Three charges in a plane: a lower bound from the local energy, built term by term

Particles 1, 2 and 3 move in the xy plane with masses 1, 0.25 and 0.25 and charges −1, −2 and 2, and their centre of mass is at rest. The distances of 1 and 2 from 3 are a and b, and from each other u. Throughout, ∇² stands for Σ∇ᵢ²/mᵢ and ∇f·∇g for Σ∇ᵢf·∇ᵢg/mᵢ, summed over the moving particles. E is the ground-state energy. In units with ħ = 1, in which the Coulomb energy of unit charges at unit distance is 1,
  H = −∇²/2 + V, with V = −2/a − 4/b + 2/u.
A large variational calculation gives E ≈ −4.0487 (computed), and the continuum starts at −4. The task is to prove a lower bound without a basis set.

The configurations are |a − b| ≤ u ≤ a + b. The cosines of the triangle's angles at 1, 2 and 3 are c₁ = (a² + u² − b²)/(2au), c₂ = (b² + u² − a²)/(2bu) and c = (a² + b² − u²)/(2ab). The lowest state is unique and has no nodes, so it is a function of a, b and u. With Δ = ∇²,
  |∇a|² = 5, |∇b|² = 8, |∇u|² = 5, ∇a·∇b = 4c, ∇a·∇u = c₁, ∇b·∇u = 4c₂, Δa = 5/a, Δb = 8/b, Δu = 5/u.

The local energy of φ = exp(−S) is
  W = Hφ/φ = V + ΔS/2 − |∇S|²/2.
For any state ψ of this form, integration by parts gives ⟨ψ|H − W|ψ⟩ = ∫|∇ψ − ψ∇φ/φ|²/2 ≥ 0, so E ≥ inf W (Barta's inequality). Here S must be finite inside the region. It may have cusps, but no kink across a surface, which would add a delta function to W. W is concave in the coefficients of S, so optimizing them is a convex problem with one constraint for each configuration, and only a few constraints are active. Adding a multiple of f to S changes W at the rate Δf/2 − ∇S·∇f. It can raise the best bound by at most its coefficient times the sum of these rates, weighted by the active constraints' Lagrange multipliers. Limits are for ε → 0⁺. Where W diverges, the constraint is that its leading coefficient is not negative, and the rates are those of that coefficient. The rates use the printed coefficients. Multipliers and optimized values are only computed. The multipliers add up to 1, apart from those where W diverges, and negligible ones are left out. “Proved” means that W ≥ the bound, with its denominators cleared, was verified rigorously for all configurations by Bernstein subdivision. Proved bounds are rounded down, and the gaps and their percentages come from the bounds and E as printed.

Start with S = αa + βb + γu, for which
  W = (5α − 4)/(2a) + 4(β − 1)/b + (5γ + 4)/(2u) − 5α²/2 − 4β² − 5γ²/2 − 4αβc − αγc₁ − 4βγc₂.
With γ = 0, β = 1 and α = 0.8, E ≥ −8.8 is proved, which leaves a gap of 4.8 to the computed E.
At the optimum, the active constraints are:
  (1) a = 2, b = 1/ε + 2, u = 1/ε (particle 2 far away, in line on the same side of 3): W → −5α²/2 − 4αβ + αγ − 4β² − 4βγ − 5γ²/2 + 5α/4 − 1, multiplier 0.5
  (2) a = 1/ε + 2, b = 2, u = 1/ε (particle 1 far away, in line on the same side of 3): W → −5α²/2 − 4αβ − αγ − 4β² + 4βγ − 5γ²/2 + 2β − 2, multiplier 0.5
  (3) a = ε, b = 2 + ε, u = 2 (particle 1 at 3, in line on the same side of 3): εW → 5α/2 − 2, multiplier 2.9
  (4) a = 2 + ε, b = ε, u = 2 (particle 2 at 3, in line on the same side of 3): εW → 4β − 4, multiplier 2.6
Constraint (1) lies on a = ℓ, b = 1/ε + ℓ, u = 1/ε for some ℓ, where
  W → (5α − 4)/(2ℓ) − 5(α + 0.8β − 0.2γ)²/2 − 12(β + γ)²/5.

Each new term comes from a scan of simple ones, with constants sized from the variational wave function. Every candidate in turn is added, with all the coefficients roughly optimized, and one is picked by how much of the gap it closes, with a penalty for a long Δf. The other candidates shown are sampled afterwards, favouring those that gain, but leaving out any that beat it or nearly tie. Pairs of the candidates shown are tried too, though some may be skipped. A pair is kept only if it looks clearly better than those tried that include the term picked and have no tiny coefficient. The search also tries dropping a term that it added earlier, or changing any constant in it. These tries are reported only when they are adopted.

Round 1. About 190 candidates are tried for a term δf, including these:
  f = ab/(a + b), Δf = (8a⁴ + 3ab³ − 8abu² + 5b⁴)/(ab(a + b)³).
  f = b²/(3 + a + b + u), Δf = 32/(3 + a + b + u) − 5b²/(a(3 + a + b + u)²) − 5b²/(u(3 + a + b + u)²) − 8b(5 + 2c + 2c₂)/(3 + a + b + u)² + 4b²(9 + 4c + c₁ + 4c₂)/(3 + a + b + u)³.
  f = ln(10 + a), Δf = 5/(a(10 + a)) − 5/(10 + a)².
  f = b²/(a + u), Δf = 32/(a + u) − 5b²/(a(a + u)²) − 5b²/(u(a + u)²) − 16b(c + c₂)/(a + u)² + 4b²(5 + c₁)/(a + u)³.
The rates are left out, because not all their weighted sums are reliable.
With all the coefficients optimized again:
  f | best δ | bound
  ab/(a + b) | 0.15 | −7.6
  b²/(3 + a + b + u) | −0.65 | −7.8
  ln(10 + a) | 7.0 | −8.4
  b²/(a + u) | −0.17 | −7.5
Keep b²/(a + u), so that S = αa + βb + γu + δb²/(a + u).
With δ = −0.2, γ = 0.36, β = 1 and α = 0.75, E ≥ −7.6 is proved, which leaves a gap of 3.6.
At the optimum, the active constraints are:
  (1) a = 1/ε, b = 2/ε, u = 1/ε (both far away, in line on the same side of 3): W → −5α²/2 − 4αβ + αγ − 4αδ − 4β² − 4βγ − 8βδ − 5γ²/2 − 4γδ − 4δ², multiplier 0.54
  (2) a = 1/ε² + 1/ε, b = 1/ε, u = 1/ε² (both far away, in line on the same side of 3): W → −5α²/2 − 4αβ − αγ − 4β² + 4βγ − 5γ²/2, multiplier 0.46
  (3) a = 2 + ε, b = ε, u = 2 (particle 2 at 3, in line on the same side of 3): εW → 4β − 4, multiplier 1.9
  (4) a = 0.23ε, b = ε, u = 1.23ε (both at 3, in line on opposite sides of 3): the coefficient of 1/ε in W, multiplier 0.67

Round 2. About 190 candidates are tried for a term ηf, including these:
  f = ln(1 + a), Δf = 5/(a(1 + a)) − 5/(1 + a)².
  f = ln(20 + (b − u)²), Δf = 16(b − u)/(b(20 + (b − u)²)) − 10(b − u)/(u(20 + (b − u)²)) + 2(13 − 8c₂)/(20 + (b − u)²) + 4(8c₂ − 13)(b − u)²/(20 + (b − u)²)².
  f = (b − u)²/(2 + b + u), Δf = 16(b − u)/(b(2 + b + u)) − 10(b − u)/(u(2 + b + u)) + 2(13 − 8c₂)/(2 + b + u) − 8(b − u)²/(b(2 + b + u)²) − 5(b − u)²/(u(2 + b + u)²) − 12(b − u)/(2 + b + u)² + 2(13 + 8c₂)(b − u)²/(2 + b + u)³.
  f = ln(3 − a + b + u), Δf = −5/(a(3 − a + b + u)) + 8/(b(3 − a + b + u)) + 5/(u(3 − a + b + u)) − 2(9 − 4c − c₁ + 4c₂)/(3 − a + b + u)².
  f = (b − u)³/(1 + a)², Δf = 24(b − u)²/(b(1 + a)²) − 15(b − u)²/(u(1 + a)²) + 6(13 − 8c₂)(b − u)/(1 + a)² − 10(b − u)³/(a(1 + a)³) + 12(b − u)²(c₁ − 4c)/(1 + a)³ + 30(b − u)³/(1 + a)⁴.
  f = ln(3 + b), Δf = 8/(b(3 + b)) − 8/(3 + b)².
With all the coefficients optimized again:
  f | rates at (1), (2), (3), (4) | weighted sum | best η | bound
  ln(1 + a) | 0, 0, 0, 11 | 7.4 | 0.60 | −5.8
  ln(20 + (b − u)²) | 0, 0, −0.67, 0 | −1.3 | no gain (meaning under about 1% of what is left to gain)
  (b − u)²/(2 + b + u) | −2.7, 30, −5, 0 | 2.8 | no gain
  ln(3 − a + b + u) | 0, 0, 1.3, −1.6 | 1.4 | 0.59 | −6.9
  (b − u)³/(1 + a)² | −6.6, −49, 5.3, 0 | −16 | no gain
  ln(3 + b) | 0, 0, 1.3, 1.3 | 3.3 | 0.73 | −6.9
Keep ln(1 + a), so that S = αa + βb + γu + δb²/(a + u) + η ln(1 + a).
With η = 0.6, δ = −0.33, γ = 0.3, β = 1.05 and α = 0.32, E ≥ −5.86 is proved, which leaves a gap of 1.8.
At the optimum, the active constraints are:
  (1) a = 0.66, b = 1/ε + 0.66, u = 1/ε (particle 2 far away, in line on the same side of 3): multiplier 0.51
  (2) a = 1.05, b = 0.21, u = 0.84 (in line on the same side of 3): multiplier 0.29
  (3) a = 0.33, b = 0.49, u = 0.62 (96° apart as seen from 3): multiplier 0.16
  (4) a = 0.05, b = 0.1, u = 0.15 (in line on opposite sides of 3): multiplier 0.04

Round 3. About 190 candidates are tried for a term ζf, including these:
  f = ab/(5 + a + b)², Δf = 8a/(b(5 + a + b)²) + 5b/(a(5 + a + b)²) + 8c/(5 + a + b)² − 16a(3 + c)/(5 + a + b)³ − 2b(15 + 8c)/(5 + a + b)³ + 6ab(13 + 8c)/(5 + a + b)⁴.
  f = u(a − b)/(5 + a + b).
  f = b²/(3 + a + b + u).
  f = ln(3 − a + b + u).
  f = ln(0.5 − a + b + u), Δf = −5/(a(0.5 − a + b + u)) + 8/(b(0.5 − a + b + u)) + 5/(u(0.5 − a + b + u)) − 2(9 − 4c − c₁ + 4c₂)/(0.5 − a + b + u)².
  f = b²/(3 + a + u), Δf = 32/(3 + a + u) − 5b²/(a(3 + a + u)²) − 5b²/(u(3 + a + u)²) − 16b(c + c₂)/(3 + a + u)² + 4b²(5 + c₁)/(3 + a + u)³.
  f = bu/(20 + b + u), Δf = 5b/(u(20 + b + u)) + 8u/(b(20 + b + u)) + 8c₂/(20 + b + u) − b(15 + 8c₂)/(20 + b + u)² − 8u(3 + c₂)/(20 + b + u)² + 2bu(13 + 8c₂)/(20 + b + u)³.
With all the coefficients optimized again:
  f | rates at (1), (2), (3), (4) | weighted sum | best ζ | bound
  ab/(5 + a + b)² | 0, 0.23, −0.00028, 0.087 | 0.070 | 2.1 | −5.74
  u(a − b)/(5 + a + b) | −0.70, −0.47, −0.18, −0.32 | −0.53 | no gain
  b²/(3 + a + b + u) | −5.8, 2.3, 1.6, 4.4 | −1.9 | −0.40 | −5.44
  ln(3 − a + b + u) | 0, 6.5, −1.6, −1.6 | 1.6 | 0.68 | −5.28
  ln(0.5 − a + b + u) | 0, 39, −9.5, −33 | 8.5 | 0.035 | −5.73
  b²/(3 + a + u) | −13, 2.5, 2.2, 4.7 | −5.4 | −0.13 | −5.42
  bu/(20 + b + u) | −3.3, 0.24, 0.16, 0.51 | −1.6 | −0.084 | −5.71
Keep ln(3 − a + b + u), so that S = αa + βb + γu + δb²/(a + u) + η ln(1 + a) + ζ ln(3 − a + b + u).
With ζ = 0.7, η = 0.4, δ = −0.17, γ = 0.04, β = 0.79 and α = 0.57, E ≥ −5.32 is proved, which leaves a gap of 1.3.

So far, S = 0.57a + 0.79b + 0.04u − 0.17b²/(a + u) + 0.4 ln(1 + a) + 0.7 ln(3 − a + b + u)
gives E ≥ −5.32. The gap is 27% of the first one, and 2600% of the binding energy. Optimized, all the terms give −5.28, and leaving out one that was added earlier would give:
  without b²/(a + u): −6.6
  without ln(1 + a): −6.9

The search went further. Those steps are left out, as each gained little or was not proved, but they did lead to a better bound. The best one proved is E ≥ −5.04, which leaves a gap of 0.99, and comes from
  S = 0.582a + 0.77b − 0.03u − 0.15b²/(a + u) + 0.4 ln(1 + a) + 0.7 ln(3 − a + b + u) + 0.5(u − a)²/(3 + b)² − 0.07a²/(2 + b + u).